# Selected configuration interaction with a rigorous bound on everything left out: two C–H σ bonds and one lone pair of diazirine

Diazirine (CH₂N₂, SMILES C1N=N1, with its heavy atoms numbered from the left). Bond lengths in Å: C–H4, C–H5 1.08. We keep 6 electrons in 5 localized RHF/def2-SVP orbitals, and freeze the other 16. Filled in the mean field: 1 = sp(N3), 2 = σ(C–H4), 3 = σ(C–H5). Empty: 4 = σ*(C–H4), 5 = σ*(C–H5). The exchange integrals (pq|pq) listed below are rounded up, to keep the repulsion positive.

H = Σ h_pq E_pq + ½ Σ (pq|rs) (E_pq E_rs − δ_qr E_ps), where E_pq = a†_p↑ a_q↑ + a†_p↓ a_q↓. It is defined by these rounded integrals, in units of 5 millihartree, with h_pq = h_qp and (pq|rs) = (qp|rs) = (rs|pq). Any others are zero.
h11 = −485, h22 = −543, h33 = −543, h44 = −362, h55 = −362, h12 = 2, h13 = 2, h14 = −1, h15 = −1, h23 = −24, h24 = −51, h25 = −4, h34 = −4, h35 = −51, h45 = −3
(11|11) = 154, (11|22) = 48, (11|33) = 48, (11|44) = 49, (11|55) = 49, (22|22) = 143, (22|33) = 80, (22|44) = 129, (22|55) = 82, (33|33) = 143, (33|44) = 82, (33|55) = 129, (44|44) = 127, (44|55) = 84, (55|55) = 127
(12|12) = 1, (13|13) = 1, (23|23) = 3, (24|24) = 31, (25|25) = 5, (34|34) = 5, (35|35) = 31, (45|45) = 5
(11|23) = −1, (11|24) = 6, (11|25) = −2, (11|34) = −2, (11|35) = 6, (11|45) = −4, (22|12) = −2, (22|23) = 3, (22|24) = 2, (22|25) = −2, (22|34) = 6, (22|35) = 19, (33|13) = −2, (33|23) = 3, (33|24) = 19, (33|25) = 6, (33|34) = −2, (33|35) = 2, (44|12) = −1, (44|23) = 2, (44|25) = −2, (44|34) = 4, (44|35) = 20, (44|45) = −1, (55|13) = −1, (55|23) = 2, (55|24) = 20, (55|25) = 4, (55|34) = −2, (55|45) = −1
(23|24) = 2, (23|25) = 3, (23|34) = 3, (23|35) = 2, (23|45) = 2, (24|25) = 1, (24|34) = −1, (24|35) = 8, (24|45) = −2, (25|34) = 2, (25|35) = −1, (25|45) = 3, (34|35) = 1, (34|45) = 3, (35|45) = −2

Proved bounds are rounded outwards, and the gaps between them come from the printed numbers. Means, estimates and other approximate numbers below are rounded one at a time, so a list of them can miss its exact total in the last digit, and one that shows as zero may just be small.

Let E be the lowest energy of 6 electrons with total spin 0. Diagonalizing H among a few configurations gives an upper bound, and second-order perturbation theory estimates what the others add. The aim is to turn that estimate into a lower bound, without using any matrix element between two of the others. Write n1 = E_11, T12 = E_12 + E_21 and so on.

## A cheap bound that depends only on the occupations

Let δn = n − (2, 2, 2, 0, 0), and let X_pq be δn_p for p = q and T_pq for p < q. Let W = ½ Σ (pq|rs) X_pq X_rs, summed over p ≤ q and r ≤ s. Then H − W is a one-electron operator, which is h plus the mean field's Hartree potential, less its Hartree energy and the self-interaction ½ Σ (pr|rq) E_pq:
H − W = −2080 − 63 δn1 − 92.5 δn2 − 92.5 δn3 + 74 δn4 + 74 δn5 − T12 − T13 − T14 − T15 − 16 T23 − T24 − T25 − T34 − T35 − 11 T45
Completing the square on each T in W leaves a screened repulsion between the δn alone. Rounded, with its diagonal lowered until an exact Cholesky factorization shows that W − W′ is a sum of squares, it is
W′ = 74 δn1² + 58 δn2² + 58 δn3² + 53 δn4² + 53 δn5² + 46 δn1 δn2 + 46 δn1 δn3 + 46 δn1 δn4 + 46 δn1 δn5 + 87 δn2 δn3 + 109 δn2 δn4 + 88 δn2 δn5 + 88 δn3 δn4 + 109 δn3 δn5 + 90 δn4 δn5
Squaring a_p ± a_q and its adjoint shows that ±T_pq is at most n_p + n_q, at most 4 − n_p − n_q, and so at most 2. Bound each T in H − W by the first of these if the mean field puts fewer than two electrons in p and q, by the second if it puts more, and otherwise by 2. Then H ≥ M, where
M = −2092 − 61 δn1 − 75.5 δn2 − 75.5 δn3 + 63 δn4 + 63 δn5 + W′

From here on, write the occupations in a row, and measure energies from that of the mean-field determinant 22200, which is −2008. M is −84 there, so it is a poor bound by itself. But it is positive for most occupations, and only one of the 45 ways to occupy the orbitals with this spin has M ≤ 0:
22200: −84

## Completing the square on the coupling

Let P project on some chosen occupations, with all their spin couplings, and Q on the rest. Take an energy L below the M of all the rest, and let D = Q (M − L) Q and C = Q H P. Then
H − L = (D + C)† D⁻¹ (D + C) + Q (H − M) Q + [P (H − L) P − C† D⁻¹ C].
The first two terms are nonnegative, so E ≥ L whenever the small matrix in brackets is. That matrix is second-order perturbation theory, with M in its denominators in place of the true energies. In each round below, the matrix in brackets was checked to be positive in exact arithmetic, and the upper bound, which is the lowest eigenvalue of PHP rounded up, was checked too. We stop if the two bounds differ by less than 1 millihartree plus 12% of the upper bound's size. Start with P as the occupations just listed.

## Round 1

P has one state. The upper bound is 0.00, and the highest L that works is −10.56. The lowest eigenvector x of the matrix in brackets has its main weights of about 1.00 on 22200.
For the main occupations outside P, the table shows the length v of the part of Hx that has them, the mean energy H̄ of that part, and how much it lowers the energy of x in perturbation theory and in the bound. The table has up to ten of them, those for which its last column is largest.

| occupations | v | H̄ | M | v²/(H̄ − L) | v²/(M − L) |
| --- | --- | --- | --- | --- | --- |
| 22101 | 2.83 | 203.0 | 56.5 | 0.04 | 0.12 |
| 22020 | 5.00 | 492.0 | 285 | 0.05 | 0.08 |
| 22002 | 31.00 | 356.0 | 201 | 2.62 | 4.54 |
| 21210 | 2.83 | 203.0 | 56.5 | 0.04 | 0.12 |
| 21120 | 1.41 | 364.0 | 214 | 0.01 | 0.01 |
| 21111 | 14.42 | 400.1 | 198 | 0.51 | 1.00 |
| 20220 | 31.00 | 356.0 | 201 | 2.62 | 4.54 |
| 20202 | 5.00 | 492.0 | 285 | 0.05 | 0.08 |
| 12210 | 1.41 | 214.0 | 121 | 0.01 | 0.02 |
| 12201 | 1.41 | 214.0 | 121 | 0.01 | 0.02 |

Summed over everything outside P, with unrounded values, the energy of x is lowered by about 5.96 in perturbation theory and by 10.56 in the bound.
In the table, the difference is largest for 22002, 21111 and 20220, so move those into P.

## Round 2

P has five states. The upper bound is −5.69, and the highest L that works is −6.24. The lowest eigenvector x of the matrix in brackets has its main weights of about 0.98 on 22200.

Summed over everything outside P, with unrounded values, the energy of x is lowered by about 0.28 in perturbation theory and by 0.55 in the bound.
The two bounds are now close, so stop here.

## Result

So −2014.24 ≤ E ≤ −2013.69 is proved for this Hamiltonian. The window is 0.55 wide (about 2.8 millihartree), against the 5.69 by which the upper bound lies below the mean-field determinant. Diagonalizing in floating point gives E ≈ −2013.98, which isn't part of the proof.

# The same method for 6 electrons in 5 orbitals of diazirine with its C–H4 and C–H5 bonds stretched to 1.85 Å

Diazirine (CH₂N₂, SMILES C1N=N1, with its heavy atoms numbered from the left), with its C–H4 and C–H5 bonds stretched from 1.08 to 1.85 Å. We keep 6 electrons in 5 localized RHF/def2-SVP orbitals, and freeze the other 16. Filled in the mean field: 1 = sp(N3), 2 = σ(H4–C–H5), 3 = σ′(H4–C–H5). Empty: 4 = σ*(C–H4), 5 = σ*(C–H5). The exchange integrals (pq|pq) listed below are rounded up, to keep the repulsion positive.

H = Σ h_pq E_pq + ½ Σ (pq|rs) (E_pq E_rs − δ_qr E_ps), where E_pq = a†_p↑ a_q↑ + a†_p↓ a_q↓. It is defined by these rounded integrals, in units of 5 millihartree, with h_pq = h_qp and (pq|rs) = (qp|rs) = (rs|pq). Any others are zero.
h11 = −471, h22 = −450, h33 = −375, h44 = −350, h55 = −350, h12 = 1, h14 = 1, h15 = 1, h24 = −37, h25 = −37, h34 = −36, h35 = 36, h45 = 10
(11|11) = 155, (11|22) = 45, (11|33) = 41, (11|44) = 47, (11|55) = 47, (22|22) = 98, (22|33) = 77, (22|44) = 84, (22|55) = 84, (33|33) = 74, (33|44) = 76, (33|55) = 76, (44|44) = 102, (44|55) = 64, (55|55) = 102
(12|12) = 1, (14|14) = 1, (15|15) = 1, (23|23) = 20, (24|24) = 16, (25|25) = 16, (34|34) = 21, (35|35) = 21, (45|45) = 6
(11|14) = −1, (11|15) = −1, (11|24) = 4, (11|25) = 4, (11|34) = 7, (11|35) = −7, (11|45) = −7, (22|12) = −1, (22|24) = 15, (22|25) = 15, (22|34) = 11, (22|35) = −11, (22|45) = −3, (33|12) = −1, (33|24) = 2, (33|25) = 2, (33|34) = 2, (33|35) = −2, (44|12) = −1, (44|23) = 18, (44|24) = 7, (44|25) = 7, (44|34) = −5, (44|35) = −17, (44|45) = −3, (55|12) = −1, (55|23) = −18, (55|24) = 7, (55|25) = 7, (55|34) = 17, (55|35) = 5, (55|45) = −3
(23|24) = 2, (23|25) = −2, (23|34) = −10, (23|35) = −10, (24|25) = 5, (24|34) = 12, (24|35) = −4, (24|45) = −4, (25|34) = 4, (25|35) = −12, (25|45) = −4, (34|45) = −6, (35|45) = 6

Let E be the lowest energy of 6 electrons with total spin 0.

## A cheap bound that depends only on the occupations

Let δn = n − (2, 2, 2, 0, 0), and let X_pq be δn_p for p = q and T_pq for p < q. Let W = ½ Σ (pq|rs) X_pq X_rs, summed over p ≤ q and r ≤ s. Then H − W is a one-electron operator, which is h plus the mean field's Hartree potential, less its Hartree energy and the self-interaction ½ Σ (pr|rq) E_pq:
H − W = −1731 − 68 δn1 − 85.5 δn2 − 59 δn3 − 9 δn4 − 9 δn5 − 2.5 T12 − 0.5 T14 − 0.5 T15 + T24 + T25 + 1.5 T34 − 1.5 T35 − 9.5 T45
Completing the square on each T in W leaves a screened repulsion between the δn alone. Rounded, with its diagonal lowered until an exact Cholesky factorization shows that W − W′ is a sum of squares, it is
W′ = 72 δn1² + 36 δn2² + 35.5 δn3² + 39 δn4² + 39 δn5² + 42 δn1 δn2 + 41 δn1 δn3 + 44 δn1 δn4 + 44 δn1 δn5 + 72 δn2 δn3 + 73 δn2 δn4 + 73 δn2 δn5 + 74 δn3 δn4 + 74 δn3 δn5 + 75 δn4 δn5
Squaring a_p ± a_q and its adjoint shows that ±T_pq is at most n_p + n_q, at most 4 − n_p − n_q, and so at most 2. Bound each T in H − W by the first of these if the mean field puts fewer than two electrons in p and q, by the second if it puts more, and otherwise by 2. Then H ≥ M, where
M = −1743 − 65.5 δn1 − 83 δn2 − 59 δn3 − 18.5 δn4 − 18.5 δn5 + W′

From here on, write the occupations in a row, and measure energies from that of the mean-field determinant 22200, which is −1655. M is −88 there, so it is a poor bound by itself. But it is positive for most occupations, and only eight of the 45 ways to occupy the orbitals with this spin have M ≤ 0:
22200: −88, 22110: −47, 22101: −47, 22020: −5, 22011: −8, 22002: −5, 21210: −21.5, 21201: −21.5

## Completing the square on the coupling

In each round below, the matrix in brackets was checked to be positive in exact arithmetic, and the upper bound, which is the lowest eigenvalue of PHP rounded up, was checked too. Start with P as the occupations just listed.

## Round 1

P has eight states. The upper bound is −6.71, and the highest L that works is −34.04. The lowest eigenvector x of the matrix in brackets has its main weights of about 0.90 on 22200, 0.03 on 22020 and 0.03 on 22002.

| occupations | v | H̄ | M | v²/(H̄ − L) | v²/(M − L) |
| --- | --- | --- | --- | --- | --- |
| 21120 | 25.86 | 182.0 | 22.5 | 3.10 | 11.83 |
| 21111 | 13.06 | 172.0 | 19.5 | 0.83 | 3.19 |
| 21102 | 25.86 | 182.0 | 22.5 | 3.10 | 11.83 |
| 21021 | 1.95 | 212.0 | 61.5 | 0.02 | 0.04 |
| 21012 | 1.95 | 212.0 | 61.5 | 0.02 | 0.04 |
| 20220 | 12.80 | 206.0 | 49 | 0.68 | 1.97 |
| 20211 | 6.94 | 174.0 | 46 | 0.23 | 0.60 |
| 20202 | 12.80 | 206.0 | 49 | 0.68 | 1.97 |
| 20121 | 1.82 | 256.0 | 90 | 0.01 | 0.03 |
| 20022 | 5.23 | 288.0 | 132 | 0.08 | 0.16 |

Summed over everything outside P, with unrounded values, the energy of x is lowered by about 8.76 in perturbation theory and by 31.70 in the bound.
In the table, the difference is largest for 21120, 21111 and 21102, so move those into P.

## Round 2

P has twelve states. The upper bound is −12.52, and the highest L that works is −22.48. The lowest eigenvector x of the matrix in brackets has its main weights of about 0.89 on 22200, 0.02 on 22020, 0.02 on 22002, 0.03 on 21120 and 0.03 on 21102.

| occupations | v | H̄ | M | v²/(H̄ − L) | v²/(M − L) |
| --- | --- | --- | --- | --- | --- |
| 21021 | 6.96 | 212.0 | 61.5 | 0.21 | 0.58 |
| 21012 | 6.96 | 212.0 | 61.5 | 0.21 | 0.58 |
| 20220 | 19.56 | 206.0 | 49 | 1.67 | 5.35 |
| 20211 | 6.05 | 174.0 | 46 | 0.19 | 0.53 |
| 20202 | 19.56 | 206.0 | 49 | 1.67 | 5.35 |
| 20121 | 2.20 | 256.0 | 90 | 0.02 | 0.04 |
| 20112 | 2.20 | 256.0 | 90 | 0.02 | 0.04 |
| 20022 | 10.33 | 288.0 | 132 | 0.34 | 0.69 |
| 12120 | 0.53 | 201.0 | 68 | 0.00 | 0.00 |
| 12102 | 0.53 | 201.0 | 68 | 0.00 | 0.00 |

Summed over everything outside P, with unrounded values, the energy of x is lowered by about 4.34 in perturbation theory and by 13.19 in the bound.
In the table, the difference is largest for 20220 and 20202, so move those into P.

## Round 3

P has 14 states. The upper bound is −14.68, and the highest L that works is −16.67. The lowest eigenvector x of the matrix in brackets has its main weights of about 0.88 on 22200, 0.03 on 22020, 0.03 on 22002, 0.02 on 21120 and 0.02 on 21102.

| occupations | v | H̄ | M | v²/(H̄ − L) | v²/(M − L) |
| --- | --- | --- | --- | --- | --- |
| 21021 | 4.36 | 212.0 | 61.5 | 0.08 | 0.24 |
| 21012 | 4.36 | 212.0 | 61.5 | 0.08 | 0.24 |
| 20211 | 5.76 | 174.0 | 46 | 0.17 | 0.53 |
| 20121 | 2.10 | 256.0 | 90 | 0.02 | 0.04 |
| 20112 | 2.10 | 256.0 | 90 | 0.02 | 0.04 |
| 20022 | 13.87 | 288.0 | 132 | 0.63 | 1.29 |
| 12120 | 0.44 | 201.0 | 68 | 0.00 | 0.00 |
| 12102 | 0.44 | 201.0 | 68 | 0.00 | 0.00 |
| 02220 | 0.86 | 413.0 | 274 | 0.00 | 0.00 |
| 02202 | 0.86 | 413.0 | 274 | 0.00 | 0.00 |

Summed over everything outside P, with unrounded values, the energy of x is lowered by about 1.01 in perturbation theory and by 2.41 in the bound.
In the table, the difference is largest for 21021, 21012, 20211 and 20022, so move those into P.

## Round 4

P has 18 states. The upper bound is −15.42, and the highest L that works is −15.63. The lowest eigenvector x of the matrix in brackets has its main weights of about 0.89 on 22200, 0.03 on 22020, 0.03 on 22002, 0.02 on 21120 and 0.02 on 21102.

Summed over everything outside P, with unrounded values, the energy of x is lowered by about 0.09 in perturbation theory and by 0.23 in the bound.
The two bounds are now close, so stop here.

## Result

So −1670.63 ≤ E ≤ −1670.42 is proved for this Hamiltonian. The window is 0.21 wide (about 1.1 millihartree), against the 15.42 by which the upper bound lies below the mean-field determinant. Diagonalizing in floating point gives E ≈ −1670.50, which isn't part of the proof.

# The same method for 6 electrons in 5 orbitals of diazirine with its C–H4 and C–H5 bonds stretched to 2.25 Å

Diazirine (CH₂N₂, SMILES C1N=N1, with its heavy atoms numbered from the left), with its C–H4 and C–H5 bonds stretched from 1.08 to 2.25 Å. We keep 6 electrons in 5 localized RHF/def2-SVP orbitals, and freeze the other 16. Filled in the mean field: 1 = sp(N3), 2 = sp(C), 3 = σ(H4–C–H5). Empty: 4 = σ*(H4–C–H5), 5 = p(C). The exchange integrals (pq|pq) listed below are rounded up, to keep the repulsion positive.

H = Σ h_pq E_pq + ½ Σ (pq|rs) (E_pq E_rs − δ_qr E_ps), where E_pq = a†_p↑ a_q↑ + a†_p↓ a_q↓. It is defined by these rounded integrals, in millihartree, with h_pq = h_qp and (pq|rs) = (qp|rs) = (rs|pq). Any others are zero.
h11 = −2318, h22 = −2135, h33 = −1590, h44 = −1539, h55 = −1790, h12 = 3, h14 = −10, h24 = 234, h35 = −227
(11|11) = 777, (11|22) = 230, (11|33) = 179, (11|44) = 178, (11|55) = 281, (22|22) = 509, (22|33) = 314, (22|44) = 336, (22|55) = 445, (33|33) = 327, (33|44) = 343, (33|55) = 308, (44|44) = 377, (44|55) = 320, (55|55) = 476
(12|12) = 1, (13|13) = 1, (14|14) = 2, (15|15) = 7, (23|23) = 65, (24|24) = 82, (25|25) = 60, (34|34) = 146, (35|35) = 74, (45|45) = 70
(11|12) = −1, (11|14) = 6, (11|24) = −34, (11|35) = 51, (22|12) = −3, (22|14) = 2, (22|24) = −118, (22|35) = 85, (33|12) = −2, (33|14) = −1, (33|24) = 11, (33|35) = −17, (44|12) = −2, (44|14) = −1, (44|24) = 8, (44|35) = −29, (55|12) = −3, (55|14) = 2, (55|24) = −88, (55|35) = 92
(12|14) = −1, (12|24) = 1, (12|35) = −1, (13|15) = 2, (13|23) = −2, (13|25) = −1, (13|34) = −2, (13|45) = 2, (14|24) = −2, (14|35) = 2, (15|23) = −2, (15|25) = −4, (15|45) = 2, (23|25) = 26, (23|34) = 73, (23|45) = −61, (24|35) = −66, (25|34) = −24, (25|45) = −15, (34|45) = −86

Let E be the lowest energy of 6 electrons with total spin 0.

## A cheap bound that depends only on the occupations

Let δn = n − (2, 2, 2, 0, 0), and let X_pq be δn_p for p = q and T_pq for p < q. Let W = ½ Σ (pq|rs) X_pq X_rs, summed over p ≤ q and r ≤ s. Then H − W is a one-electron operator, which is h plus the mean field's Hartree potential, less its Hartree energy and the self-interaction ½ Σ (pr|rq) E_pq:
H − W = −8086 − 340 δn1 − 387.5 δn2 − 256.5 δn3 − 163.5 δn4 − 65.5 δn5 − 3 T12 + T14 − 21.5 T24 + 2.5 T35
Completing the square on each T in W leaves a screened repulsion between the δn alone. Rounded, with its diagonal lowered until an exact Cholesky factorization shows that W − W′ is a sum of squares, it is
W′ = 358 δn1² + 162.5 δn2² + 154.5 δn3² + 169 δn4² + 175.5 δn5² + 202 δn1 δn2 + 204 δn1 δn3 + 218 δn1 δn4 + 230 δn1 δn5 + 316 δn2 δn3 + 327 δn2 δn4 + 320 δn2 δn5 + 321 δn3 δn4 + 318 δn3 δn5 + 341 δn4 δn5
Squaring a_p ± a_q and its adjoint shows that ±T_pq is at most n_p + n_q, at most 4 − n_p − n_q, and so at most 2. Bound each T in H − W by the first of these if the mean field puts fewer than two electrons in p and q, by the second if it puts more, and otherwise by 2. Then H ≥ M, where
M = −8136 − 337 δn1 − 384.5 δn2 − 256.5 δn3 − 163.5 δn4 − 65.5 δn5 + W′

From here on, write the occupations in a row, and measure energies from that of the mean-field determinant 22200, which is −7715. M is −421 there, so it is a poor bound by itself. But it is positive for most occupations, and only eight of the 45 ways to occupy the orbitals with this spin have M ≤ 0:
22200: −421, 22110: −325.5, 22101: −218, 22020: −225, 22011: −111.5, 21210: −195.5, 21201: −84, 21120: −94

## Completing the square on the coupling

In each round below, the matrix in brackets was checked to be positive in exact arithmetic, and the upper bound, which is the lowest eigenvalue of PHP rounded up, was checked too. Start with P as the occupations just listed.

## Round 1

P has eight states. The upper bound is −93.9, and the highest L that works is −225.8. The lowest eigenvector x of the matrix in brackets has its main weights of about 0.74 on 22200, 0.10 on 22101, 0.04 on 22020 and 0.12 on 21210.

| occupations | v | H̄ | M | v²/(H̄ − L) | v²/(M − L) |
| --- | --- | --- | --- | --- | --- |
| 22002 | 97.7 | 679 | 9 | 10.5 | 40.7 |
| 21111 | 209.0 | 530 | 23.5 | 57.8 | 175.2 |
| 21012 | 12.5 | 819 | 266.5 | 0.1 | 0.3 |
| 20220 | 118.0 | 804 | 39 | 13.5 | 52.6 |
| 20202 | 32.9 | 807 | 289 | 1.0 | 2.1 |
| 20121 | 19.1 | 887 | 274 | 0.3 | 0.7 |
| 20022 | 12.2 | 1009 | 533 | 0.1 | 0.2 |
| 12111 | 4.9 | 691 | 258.5 | 0.0 | 0.0 |
| 11220 | 3.6 | 883 | 282 | 0.0 | 0.0 |
| 02202 | 5.1 | 1867 | 1336 | 0.0 | 0.0 |

Summed over everything outside P, with unrounded values, the energy of x is lowered by about 83.6 in perturbation theory and by 271.9 in the bound.
In the table, the difference is largest for 22002, 21111 and 20220, so move those into P.

## Round 2

P has twelve states. The upper bound is −116.8, and the highest L that works is −138.9. The lowest eigenvector x of the matrix in brackets has its main weights of about 0.70 on 22200, 0.21 on 22020 and 0.08 on 21111.

| occupations | v | H̄ | M | v²/(H̄ − L) | v²/(M − L) |
| --- | --- | --- | --- | --- | --- |
| 21012 | 40.5 | 819 | 266.5 | 1.7 | 4.0 |
| 20202 | 76.6 | 807 | 289 | 6.2 | 13.7 |
| 20121 | 26.0 | 887 | 274 | 0.7 | 1.6 |
| 20022 | 65.8 | 1009 | 533 | 3.8 | 6.4 |
| 12210 | 2.2 | 496 | 61.5 | 0.0 | 0.0 |
| 12111 | 5.0 | 695 | 258.5 | 0.0 | 0.1 |
| 11202 | 5.5 | 925 | 494 | 0.0 | 0.0 |
| 11022 | 3.4 | 1157 | 732 | 0.0 | 0.0 |
| 02202 | 6.0 | 1867 | 1336 | 0.0 | 0.0 |
| 02022 | 3.3 | 2129 | 1568 | 0.0 | 0.0 |

Summed over everything outside P, with unrounded values, the energy of x is lowered by about 12.5 in perturbation theory and by 26.0 in the bound.
In the table, the difference is largest for 21012, 20202 and 20022, so move those into P.

## Round 3

P has 15 states. The upper bound is −127.3, and the highest L that works is −127.7. The lowest eigenvector x of the matrix in brackets has its main weights of about 0.70 on 22200, 0.23 on 22020 and 0.06 on 21111.

Summed over everything outside P, with unrounded values, the energy of x is lowered by about 0.2 in perturbation theory and by 0.4 in the bound.
The two bounds are now close, so stop here.

## Result

So −7842.7 ≤ E ≤ −7842.3 is proved for this Hamiltonian. The window is 0.4 millihartree wide, against the 127.3 by which the upper bound lies below the mean-field determinant. Diagonalizing in floating point gives E ≈ −7842.5, which isn't part of the proof.